Raising a lower bound with cutting planes, one fixed square at a time: the out-of-plane π electrons of the molecule C#CC(=O)S with its C3–S bond stretched to 2.05 Å

The molecule C₃H₂OS (SMILES C#CC(=O)S, with its heavy atoms numbered from the left), with its C3–S bond stretched from 1.79 to 2.05 Å. Bond lengths in Å: C1–C2, C3–O 1.20. We keep 6 electrons in 5 delocalized RHF/6-31G orbitals, named by their main parts, and freeze the other 38. Filled in the mean field: 1 = p(C2) + p(C3) + p(O), 2 = p(C1) + p(C2) − p(O), 3 = p(S). Empty: 4 = p(C1) − p(C2) − p(C3) + p(O), 5 = p(C1) − p(C2) + p(C3) − p(O).

Let a_p and b_p remove an up and a down electron from orbital p, and E_pq = a_p†a_q + b_p†b_q. Then H = Σ h_pq E_pq + ½ Σ (pq|rs) (E_pq E_rs − δ_qr E_ps) is defined by these rounded integrals, with h_pq = h_qp and (pq|rs) = (qp|rs) = (rs|pq). Any others are set to zero. That can drop small repulsion integrals, apart from their mean field, which we add to h. With that and the rounding, this H is only a model of the active space. Energies are in millihartree.
h11 = −1983, h22 = −1680, h33 = −1573, h44 = −1572, h55 = −1330, h12 = 58, h13 = 30, h14 = 64, h15 = 6, h23 = −16, h24 = 120, h25 = 89, h34 = 31, h35 = −38, h45 = 148
(11|11) = 473, (11|22) = 285, (11|33) = 214, (11|44) = 403, (11|55) = 326, (22|22) = 411, (22|33) = 164, (22|44) = 324, (22|55) = 400, (33|33) = 441, (33|44) = 205, (33|55) = 185, (44|44) = 395, (44|55) = 364, (55|55) = 432
(12|12) = 75, (13|13) = 18, (14|14) = 108, (15|15) = 47, (24|24) = 71, (25|25) = 91, (34|34) = 13, (45|45) = 127
(11|12) = −88, (11|13) = −46, (11|14) = 24, (11|15) = −8, (11|23) = 22, (11|24) = −80, (11|25) = −14, (11|34) = −34, (11|35) = 23, (11|45) = −116, (22|12) = 50, (22|13) = −23, (22|15) = −20, (22|23) = −19, (22|24) = 22, (22|25) = −23, (22|34) = −19, (22|35) = 8, (22|45) = 72, (33|12) = −10, (33|13) = 40, (33|14) = −14, (33|15) = 8, (33|23) = 10, (33|24) = −15, (33|25) = −15, (33|34) = 38, (33|35) = −13, (33|45) = −36, (44|12) = −33, (44|13) = −31, (44|14) = −8, (44|15) = 12, (44|24) = −25, (44|34) = −27, (44|35) = 14, (44|45) = −54, (55|12) = 42, (55|13) = −20, (55|14) = −42, (55|23) = −16, (55|24) = 9, (55|25) = −43, (55|34) = −16, (55|35) = 10, (55|45) = 35
(12|13) = 18, (12|14) = −48, (12|15) = 9, (12|23) = −21, (12|24) = 45, (12|25) = −25, (12|34) = 14, (12|35) = −8, (12|45) = 76, (13|14) = −23, (13|15) = 12, (13|24) = 14, (13|34) = 14, (13|45) = 10, (14|15) = −51, (14|23) = 12, (14|24) = −20, (14|25) = 49, (14|34) = −18, (15|24) = 29, (15|25) = 13, (15|45) = −16, (23|24) = −15, (23|45) = −23, (24|25) = 40, (24|35) = −13, (24|45) = 64, (25|34) = −10, (25|35) = −8, (25|45) = 11, (35|45) = −10

E₀ is the lowest energy of this finite-basis H for 6 electrons with total spin 0. ⟨H⟩ is linear in the moments γ_pq = ⟨E_pq⟩ and Γ(pq|rs) = ⟨E_pq E_rs⟩ − δ_qr γ_ps, the spin-free one- and two-electron reduced density matrices (RDMs). As H is real, we can take the state to be real, with γ_pq = γ_qp and Γ(pq|rs) = Γ(rs|pq) = Γ(qp|sr). Minimizing ⟨H⟩ over all values of the moments that meet a chosen set of necessary conditions is a semidefinite program, and gives a lower bound (the variational 2-RDM method, or bootstrap).

Our operators are the excitations E_pq, the triplet excitations M_pq = √6 b_p†a_q, the singlet pairs S_pq = b_q a_p + b_p a_q, the triplet pairs T_pq = √6 a_q a_p, the hole pairs S† and T†, and c_p = √2 a_p and c†. The square roots only clear fractions. Averaging a state over all directions of its spin leaves γ and Γ unchanged, so we always do so, for trial states too. Then γ and Γ determine the averages of our operators' products. Normal ordering gives
⟨E_pq†E_rs⟩ = δ_pr γ_qs + Γ(qp|rs)
⟨M_pq†M_rs⟩ = 3δ_pr γ_qs − Γ(qp|rs) − 2Γ(qs|rp)
⟨S_pq†S_rs⟩ = Γ(pr|qs) + Γ(ps|qr)
⟨T_pq†T_rs⟩ = Γ(pr|qs) − Γ(ps|qr)
For holes, add 2δ_pq w_rs + 2δ_rs w_pq − δ_ps w_rq − δ_rq w_ps to each Γ(pq|rs), where w = δ − γ.

The N-representability conditions that we impose are:
- Sum rules, two for the number of electrons and one for the total spin: Σ γ_pp = 6, Σ_r Γ(pq|rr) = 5γ_pq and Σ_r Γ(pr|rq) = −γ_pq.
- Box bounds: 0 ≤ γ_pp ≤ 2, 0 ≤ Γ(pp|qq) ≤ 4, and any other γ is within ±1 and Γ within ±2.
- ⟨A†A⟩ ≥ 0 for each single operator A above.
- The square O†O has ⟨O†O⟩ ≥ 0 for every real combination O of the operators in a chosen basis, so that their moment matrix ⟨A†B⟩ is positive semidefinite. It has a block for each type of operator, and the constant 1 counts as type E. Complete blocks give the P (S, T), Q (S†, T†) and G (E, M) conditions.

This H is small enough to diagonalize, so we do that first. To make a trial state, we take the main kets of the exact lowest state, and optimize and round their amplitudes. This trial state, which we don't normalize, gives an upper bound. In its kets, pq creates the singlet pair a_p†b_q† + a_q†b_p†, and pp creates a_p†b_p†.
ψ = 200|11 22 33⟩ − 25|22 33 44⟩ − 23|11 33 44⟩ − 18|11 33 55⟩ − 13|11 33 45⟩ + 12|22 33 45⟩ − 8|12 33 44⟩ − 8|22 33 55⟩ + 7|12 33 45⟩ + 6|11 24 33⟩ + 6|33 44 55⟩ − 5|13 22 44⟩ − 5|14 22 33⟩ + 4|12 33 55⟩ − 4|14 25 33⟩ − 3|11 22 44⟩ − 3|11 23 45⟩ + 2|11 22 34⟩ − 2|11 23 55⟩ + 2|15 22 33⟩ − 2|24 33 55⟩
Its energy is U ≈ −6736.629, and its correlation energy, counted from its first ket, is 56. The orbitals hold 1.94, 1.93, 2.00, 0.09 and 0.05 electrons, each rounded separately. By the gap we mean U minus the lower bound, and by a gain or loss a rise or fall of the lower bound. We also solve with complete blocks beforehand, and use that bound and E₀ to judge our progress and decide when to stop.

We start with the operators that act only within orbitals {1, 2, 4, 5} or {3}:
Complete blocks: c, c†
Block E: all but E13, E23, E31, E32, E34, E35, E43 and E53
Block M: all but M13, M23, M31, M32, M34, M35, M43 and M53
Block S: all but S13, S23, S34 and S35
Block S†: all but S13†, S23†, S34† and S35†
Block T: all but T13, T23, T34 and T35
Block T†: all but T13†, T23†, T34† and T35†
The bound is then −9553.

Instead of enlarging the basis, we now add cutting planes: single conditions ⟨O†O⟩ ≥ 0, in which O has up to 5 terms with fixed coefficients. The most violated cut on a few operators is the lowest eigenvector of their moment matrix at the minimizer. We also try 1 − θ times that matrix plus θ times the trial state's, which favours an O that nearly annihilates ψ. The eigenvectors are scaled and rounded to integers.

If the square averages to −v at the minimizer and to s in ψ, then moving the minimizer a fraction v/(v + s) of the way to ψ satisfies the cut. So its gain has the ceiling gap × v/(v + s). At each step we search all the operators, in the basis or not, for small sets that give a violated cut, and shortlist up to ten by cheap estimates that use ψ. We make their cuts for θ = 0, 0.5, 0.8 and 0.95, and discard any that the minimizer satisfies. We try the rest by solving again, and keep the best. Those that we show or work through are picked afterwards: the winner, and a random sample that favours cuts from the same set. Choices are made before rounding, and ties or very near ties are broken arbitrarily. Gains, losses and computed bounds follow from the rounded gaps, so a very small gain or loss shows as zero. Moments, matrix entries, weights and other diagnostics are each rounded from unrounded values, so they can disagree in the last digits, or show as zero when small. Numbers are computed in floating point unless they are called proved. Proved bounds are rounded outwards, and the windows between them come from the printed numbers. By the minimizer we mean the optimal moments, taken near their analytic centre if they aren't unique.

The dual solution is a certificate: it writes ⟨H⟩ as the bound plus nonnegative terms, such as weighted squares. A term's slack is its value in ψ, so the slacks add up to the gap and show where the bound, or ψ, falls short. In a tight certificate, an operator's square can therefore have a large weight only if the operator nearly annihilates ψ. A certificate's split into squares isn't unique, so squares that we quote in different places can come from different splits.

Step 1. The gap is 2816. We try 11 cuts, and show 4.
Terms with most slack, taking at most one from each block: 162(2 + Γ(13|33)) has 325; 130(2 + Γ(33|34)) has 262; 46(2 − Γ(33|35)) has 92.
The minimizer has Γ(33|34) = −2 (0.02 in ψ; coefficient 76 in ⟨H⟩, counting every term with this moment) and Γ(13|33) = −2 (0.01 in ψ; coefficient 80 in ⟨H⟩). For A = S13†, B = S33† and C = S34†,
⟨A†A⟩ = 2 − γ11 − γ33 + Γ(11|33) + Γ(13|31) = 0
⟨A†B⟩ = −2γ13 + 2Γ(13|33) = −4.04, ⟨B†B⟩ = 4 − 4γ33 + 2Γ(33|33) = 0.00
⟨A†C⟩ = −γ14 + Γ(13|34) + Γ(14|33) = 0.00, ⟨B†C⟩ = −2γ34 + 2Γ(33|34) = −4.47, ⟨C†C⟩ = 2 − γ33 − γ44 + Γ(33|44) + Γ(34|43) = 0.07
In ψ, these entries are 0.00; 0.00, 0.00; 0.00, 0.00, 0.00.
θ | O | ⟨O†O⟩ | in ψ | ceiling | gain
0 | A + B + C | −17 | <0.1 | 2816 | 553
0.8 | M11 − M12 − M23 + M31 − M55 | −72 | 0.4 | 2800 | 309
0 | M31 − M33 | −12 | <0.1 | 2816 | 317
0 | 3 S34 + 2 S12 + 2 S13 − 2 S22 + 2 S33 | −194 | 47 | 2267 | 332
We keep the square of S13† + S33† + S34†. Since S34† puts an electron into the nearly full p(S), it nearly annihilates ψ, and its square averages to only 0.0010 there.

Step 2. The gap is 2263. We try 14 cuts, and show 4.
Slack in each block or other part of the certificate, leaving out any that rounds to zero: box bounds 2251, E 1, M 1, S 1, S† 1, c† 8.
The minimizer has Γ(11|34) = 2 (0.04 in ψ; coefficient −68 in ⟨H⟩) and Γ(13|41) = 2 (−0.02 in ψ; coefficient −46 in ⟨H⟩). For A = M13 and B = M14,
⟨A†A⟩ = 3γ33 − 2Γ(11|33) − Γ(13|31) = 0.19
⟨A†B⟩ = 3γ34 − 2Γ(11|34) − Γ(13|41) = −6.62, ⟨B†B⟩ = 3γ44 − 2Γ(11|44) − Γ(14|41) = 0.14
In ψ, these entries are 0.18; 0.00, 0.13.
θ | O | ⟨O†O⟩ | in ψ | ceiling | gain
0 | A + B | −13 | 0.3 | 2212 | 94
0.5 | M11 − M23 − M32 − M45 | −48 | 0.3 | 2249 | 254
0.5 | 2 S34 − S11 + S12 + S13 − S22 | −60 | 12 | 1886 | 254
0 | S11† − S12† − S13† + S22† − S34† | −48 | 0.4 | 2244 | 362
We keep the square of S11† − S12† − S13† + S22† − S34†. Since S13† puts an electron into the nearly full p(S), it nearly annihilates ψ, and its square averages to only 0.0023 there.

Step 3. The gap is 1901. We try 8 cuts, and show 4.
The minimizer has Γ(33|35) = 2 (0.00 in ψ; coefficient −26 in ⟨H⟩). For A = M33 and B = M35,
⟨A†A⟩ = 3γ33 − 3Γ(33|33) = 0.05
⟨A†B⟩ = 3γ35 − 3Γ(33|35) = −6.39, ⟨B†B⟩ = 3γ55 − 2Γ(33|55) − Γ(35|53) = 0.01
In ψ, these entries are 0.01; 0, 0.00.
θ | O | ⟨O†O⟩ | in ψ | ceiling | gain
0 | A + B | −13 | <0.1 | 1901 | 93
0.5 | M12 − M13 − M14 − M31 − M34 | −72 | 0.4 | 1890 | 303
0.5 | 2 S14 − 2 S34 − S12 − S13 + S23 | −90 | 5.6 | 1790 | 207
0 | S12† + S13† − S14† − S23† + S34† | −48 | 0.1 | 1897 | 331
We keep the square of S12† + S13† − S14† − S23† + S34†.

Step 4. The gap is 1570. We try 10 cuts, and show 5.
Slack by part: box bounds 1556, E 2, M 2, S 1, S† 1, cuts 5, c† 3.
The minimizer has Γ(24|53) = 2 (0.00 in ψ; coefficient −26 in ⟨H⟩) and Γ(23|54) = 2 (0.01 in ψ; coefficient −46 in ⟨H⟩). For A = S25† and B = S34†,
⟨A†A⟩ = 2 − γ22 − γ55 + Γ(22|55) + Γ(25|52) = 0.06
⟨A†B⟩ = Γ(23|54) + Γ(24|53) = 4, ⟨B†B⟩ = 2 − γ33 − γ44 + Γ(33|44) + Γ(34|43) = 0.05
In ψ, these entries are 0.05; 0.004, 0.00.
θ | O | ⟨O†O⟩ | in ψ | ceiling | gain
0 | A − B | −7.9 | 0.04 | 1562 | 102
0 | M22 + M23 + M32 + M45 + M55 | −72 | 0.4 | 1561 | 197
0 | M24 − M32 + M33 + M35 | −49 | 0.1 | 1567 | 215
0.5 | M33 + M35 | −13 | <0.1 | 1570 | 94
0.5 | 2 S24 − 2 S35 − S11 − S23 + S34 | −90 | 6.0 | 1472 | 165
We keep the square of M24 − M32 + M33 + M35.

Step 5. The gap is 1355. We try 12 cuts, and show 7.
Terms with most slack: 46(2 − Γ(23|45)) has 92; 36(2 + Γ(12|13)) has 72.
The minimizer has Γ(25|43) = 2 (−0.01 in ψ; coefficient −20 in ⟨H⟩) and Γ(23|45) = 2 (0.01 in ψ; coefficient −46 in ⟨H⟩). For A = S24† and B = S35†,
⟨A†A⟩ = 2 − γ22 − γ44 + Γ(22|44) + Γ(24|42) = 0.01
⟨A†B⟩ = Γ(23|45) + Γ(25|43) = 4, ⟨B†B⟩ = 2 − γ33 − γ55 + Γ(33|55) + Γ(35|53) = 0.03
In ψ, these entries are 0.03; 0.004, 0.00.
θ | O | ⟨O†O⟩ | in ψ | ceiling | gain
0 | A − B | −8.0 | 0.02 | 1352 | 79
0 | M12 + M21 − M31 − M34 | −48 | 0.3 | 1347 | 136
0.8 | M22 + M34 | −12 | 0.1 | 1344 | 26
0 | M23 + M24 + M32 − M44 + M54 | −71 | 0.5 | 1346 | 143
0.95 | M25 + M34 | −12 | 0.1 | 1344 | 124
0.8 | M32 + M45 | −12 | 0.1 | 1344 | 59
0 | S24 − S35 | −7.9 | 0.09 | 1340 | 78
We keep the square of M23 + M24 + M32 − M44 + M54.

Step 6. The gap is 1212. We try 12 cuts, and show 5.
The minimizer has Γ(35|55) = 2 (0.00 in ψ; coefficient 20 in ⟨H⟩). For A = M35 and B = M55,
⟨A†A⟩ = 3γ55 − 2Γ(33|55) − Γ(35|53) = 0.01
⟨A†B⟩ = −3Γ(35|55) = −6, ⟨B†B⟩ = 3γ55 − 3Γ(55|55) = 0.05
In ψ, these entries are 0.00; 0, 0.07.
θ | O | ⟨O†O⟩ | in ψ | ceiling | gain
0 | A + B | −12 | 0.1 | 1202 | 14
0 | M13 − M15 − M21 + M31 | −47 | 0.5 | 1199 | 178
0 | 2 M14 − M23 + M32 | −46 | 0.8 | 1191 | 140
0 | M14 − M23 − M35 − M42 − M54 | −61 | 6.4 | 1097 | 188
0.5 | M14 − M23 − M54 | −23 | 0.5 | 1186 | 82
We keep the square of M14 − M23 − M35 − M42 − M54.

Step 7. The gap is 1024. We try 15 cuts, and show 6.
Slack by part: box bounds 973, E 2, M 3, cuts 37, S 4, S† 2, c† 3.
The minimizer has Γ(13|51) = −2 (0.00 in ψ; coefficient 24 in ⟨H⟩) and Γ(11|35) = −2 (0.00 in ψ; coefficient 46 in ⟨H⟩). For A = M11 and B = M35,
⟨A†A⟩ = 3γ11 − 3Γ(11|11) = 0.10
⟨A†B⟩ = −Γ(11|35) − 2Γ(13|51) = 6, ⟨B†B⟩ = 3γ55 − 2Γ(33|55) − Γ(35|53) = 0.02
In ψ, these entries are 0.04; 0, 0.00.
θ | O | ⟨O†O⟩ | in ψ | ceiling | gain
0 | A − B | −12 | <0.1 | 1024 | 71
0 | M12 − M13 + M21 − M31 − M34 | −71 | 0.5 | 1017 | 140
0.95 | M13 − M21 − M24 + M34 | −44 | 0.5 | 1012 | 74
0 | M14 + M32 | −12 | 0.1 | 1016 | 63
0.95 | M24 + M31 | −11 | 0.1 | 1015 | 74
0 | M35 + M55 | −12 | 0.1 | 1016 | 16
We keep the square of M12 − M13 + M21 − M31 − M34.

Step 8. The gap is 884. We try 11 cuts, and show 3.
The minimizer has Γ(13|15) = −2 (0.00 in ψ; coefficient 24 in ⟨H⟩) and Γ(13|14) = 2 (0.00 in ψ; coefficient −46 in ⟨H⟩). For A = M13, B = M14, C = M15 and D = M31,
⟨A†A⟩ = 3γ33 − 2Γ(11|33) − Γ(13|31) = 0.31
⟨A†B⟩ = 3γ34 − 2Γ(11|34) − Γ(13|41) = −6.74, ⟨B†B⟩ = 3γ44 − 2Γ(11|44) − Γ(14|41) = 0.25
⟨A†C⟩ = 3γ35 − 2Γ(11|35) − Γ(13|51) = 5.57, ⟨B†C⟩ = 3γ45 − 2Γ(11|45) − Γ(14|51) = −0.10, ⟨C†C⟩ = 3γ55 − 2Γ(11|55) − Γ(15|51) = 0.13
⟨A†D⟩ = −3Γ(13|13) = 0.00, ⟨B†D⟩ = −3Γ(13|14) = −6, ⟨C†D⟩ = −3Γ(13|15) = 6, ⟨D†D⟩ = 3γ11 − 2Γ(11|33) − Γ(13|31) = 0.16
In ψ, these entries are 0.18; 0.00, 0.13; 0, −0.064, 0.05; −0.01, −0.006, 0.00, 0.00.
θ | O | ⟨O†O⟩ | in ψ | ceiling | gain
0 | A + B − C + D | −48 | 0.5 | 875 | 88
0.5 | S13† + S15† | −7.7 | 0.04 | 879 | 84
0 | T15 + T24 − T35 | −15 | 0.2 | 872 | 54
We keep the square of M13 + M14 − M15 + M31.

Step 9. The gap is 796. We try 12 cuts, and show 4.
Terms with most slack: 36(2 − Γ(14|34)) has 70; 32(2 − Γ(23|45)) has 64.
The minimizer has Γ(14|53) = 2 (0.00 in ψ; coefficient 0 in ⟨H⟩) and Γ(23|44) = −2 (0.00 in ψ; coefficient 0 in ⟨H⟩). For A = T15, B = T24, C = T34 and D = T35,
⟨A†A⟩ = Γ(11|55) − Γ(15|51) = 0.10
⟨A†B⟩ = Γ(12|54) − Γ(14|52) = −0.03, ⟨B†B⟩ = Γ(22|44) − Γ(24|42) = 0.50
⟨A†C⟩ = Γ(13|54) − Γ(14|53) = −2.04, ⟨B†C⟩ = Γ(23|44) − Γ(24|43) = −4.00, ⟨C†C⟩ = Γ(33|44) − Γ(34|43) = 0.61
⟨A†D⟩ = Γ(13|55) − Γ(15|53) = 4, ⟨B†D⟩ = Γ(23|45) − Γ(25|43) = 4, ⟨C†D⟩ = Γ(33|45) − Γ(34|53) = −0.03, ⟨D†D⟩ = Γ(33|55) − Γ(35|53) = 0.23
In ψ, these entries are 0.09; −0.05, 0.15; 0.00, 0.00, 0.27; 0.00, 0.02, 0.01, 0.14.
θ | O | ⟨O†O⟩ | in ψ | ceiling | gain
0 | A + B + C − D | −27 | 0.5 | 782 | 78
0.95 | E32 − E45 | −3.8 | 0.05 | 786 | 61
0 | 2 M35 − M11 − M54 | −47 | 0.2 | 793 | 41
0.8 | T24† − T35† | −7.7 | 0.06 | 790 | 32
We keep the square of T15 + T24 + T34 − T35.

Step 10. The gap is 718. We try 14 cuts, and show 4.
Slack by part: box bounds 655, E 2, M 2, cuts 42, S 7, S† 4, T† 1, c 1, c† 4.
The minimizer has Γ(15|53) = −2 (0.00 in ψ; coefficient 0 in ⟨H⟩) and Γ(13|51) = −2 (0.00 in ψ; coefficient 24 in ⟨H⟩). For A = E15, B = E13 and C = E35,
⟨A†A⟩ = γ55 + Γ(15|51) = 0.05
⟨A†B⟩ = γ35 + Γ(13|51) = −2.40, ⟨B†B⟩ = γ33 + Γ(13|31) = 0.15
⟨A†C⟩ = Γ(15|53) = −2, ⟨B†C⟩ = Γ(13|53) = 0.00, ⟨C†C⟩ = γ55 + Γ(35|53) = 0
In ψ, these entries are 0.01; 0, 0.06; 0.00, 0, 0.00.
θ | O | ⟨O†O⟩ | in ψ | ceiling | gain
0 | 2A + B + C | −17 | 0.1 | 714 | 47
0.95 | 2A + 2C + B | −25 | 0.1 | 715 | 33
0 | E13 + E15 − E21 + E35 | −16 | 0.2 | 709 | 93
0.95 | M24 + M31 | −11 | 0.1 | 712 | 41
We keep the square of E13 + E15 − E21 + E35.

Step 11. The gap is 625. We try 11 cuts, and show 7.
The minimizer has Γ(14|34) = 2 (0.05 in ψ; coefficient −36 in ⟨H⟩). For A = S13† and B = S44†,
⟨A†A⟩ = 2 − γ11 − γ33 + Γ(11|33) + Γ(13|31) = 0.002
⟨A†B⟩ = 2Γ(14|34) = 4, ⟨B†B⟩ = 4 − 4γ44 + 2Γ(44|44) = 3.33
In ψ, these entries are 0.0023; 0.093, 3.76.
θ | O | ⟨O†O⟩ | in ψ | ceiling | gain
0 | 2A − B | −13 | 3.4 | 495 | 57
0.8 | 4A − B | −29 | 3.1 | 565 | 64
0.95 | 10A − B | −76 | 2.1 | 608 | 68
0.5 | E12 − E32 − E35 + E55 | −16 | 0.1 | 621 | 52
0.95 | E32 − E45 | −3.9 | 0.05 | 617 | 45
0.5 | M32 − M33 | −12 | <0.1 | 625 | 18
0 | S13 − S44 | −5.8 | 1.9 | 471 | 52
We keep the square of 10 S13† − S44†.

Steps 12 to 23, showing only what we keep:
step | gap | θ | O | ⟨O†O⟩ | in ψ | ceiling | gain
12 | 557 | 0.95 | 2 E34 − 2 E35 − E11 + E12 + E22 | −47 | 0.3 | 553 | 70
13 | 487 | 0 | E32 − E45 | −3.9 | 0.05 | 481 | 49
14 | 438 | 0 | E14 + E21 − E23 + E31 + E45 | −24 | 0.2 | 434 | 47
15 | 391 | 0.5 | 2 S55 − S23 | −14 | 2.0 | 342 | 27
16 | 364 | 0 | M13 + M14 + M32 − M33 − M41 | −66 | 4.6 | 340 | 46
17 | 318 | 0 | E31 + E45 | −3.8 | 0.06 | 313 | 27
18 | 291.4 | 0.95 | 6 S23† − S45† | −46 | 1.3 | 283 | 23.6
19 | 267.8 | 0 | M21 + M24 + M32 − M34 | −39 | 0.3 | 266 | 23.5
20 | 244.3 | 0.8 | 6 T23† − T45† | −42 | 5.6 | 216 | 21.8
21 | 222.5 | 0 | E32 − E55 | −3.8 | 0.06 | 219 | 21.1
22 | 201.4 | 0.95 | 2 E31 − E44 | −6.8 | 0.11 | 198 | 25.1
23 | 176.3 | 0.95 | 2 E35 − E12 | −7.8 | 0.07 | 175 | 17.6

With 23 cuts, the bound is −6895.3 and the gap is 158.7. We stop here to keep the program small. These are the cuts' weights in the final certificate, and what each is now worth:
step | gain when added | weight now | loss if removed now
1 | 553 | 33 | 582
2 | 362 | 8.8 | 356
3 | 331 | 6.2 | 194
4 | 215 | 8.2 | 381
5 | 143 | 2.7 | 160
6 | 188 | 3.3 | 160
7 | 140 | 4.3 | 285
8 | 88 | 4.0 | 165
9 | 78 | 3.3 | 62.4
10 | 93 | 8.0 | 123.5
11 | 68 | 0.90 | 64.1
12 | 70 | 1.7 | 40.0
13 | 49 | 14 | 49.4
14 | 47 | 3.3 | 53.7
15 | 27 | 2.0 | 27.3
16 | 46 | 1.1 | 31.8
17 | 27 | 6.7 | 23.6
18 | 23.6 | 1.1 | 47.6
19 | 23.5 | 1.1 | 24.2
20 | 21.8 | 0.53 | 22.5
21 | 21.1 | 5.7 | 19.6
22 | 25.1 | 4.0 | 25.0
23 | 17.6 | 2.3 | 17.6
Putting the cuts' terms into the basis instead (19 more operators), so that the solver can choose the coefficients, leaves a gap of 2.740.

For comparison, we can always take the most violated cut that we find, with θ = 0. To offset the factors √6, we divide the violations in blocks M, T and T† by 3 before comparing them. That gives these cuts and gaps: S11† − S13† − S33† − S34† + S35† → 2416; S12† + S13† − S22† + S33† + S34† → 1921; S12† + S13† − S14† − S23† + S24† → 1587; S11† + S23† + S24† + S33† + S34† → 1333; S12† + S13† + S22† + S34† → 1306; S13† − S22† + S23† + S33† − S34† → 1239; S11† + S24† − S34† − S35† + S55† → 1104; S22† − S23† + S25† − S34† + S45† → 1033; 2 S34† − S14† + S24† − S25† → 909; S11† − S14† − S23† + S34† + S55† → 871. After as many cuts, the search above had 625.

Completing every block, which gives all of P, Q and G, would leave a gap of 1.706. Adding the T1 and T2 conditions as well, ⟨O†O + OO†⟩ ≥ 0 for every cubic O, would leave 0.384.

The sum-of-squares certificate for the conditions that we chose, rounded to rational numbers and verified in exact arithmetic, proves E₀ ≥ −6895.4.

With the trial state, we have proved −6895.4 ≤ E₀ ≤ −6736.6, a window of 158.8, or 2.8 times ψ's correlation energy. Our earlier diagonalization gave E₀ ≈ −6737.0, so the lower bound is off by 158.4 and the upper by 0.4.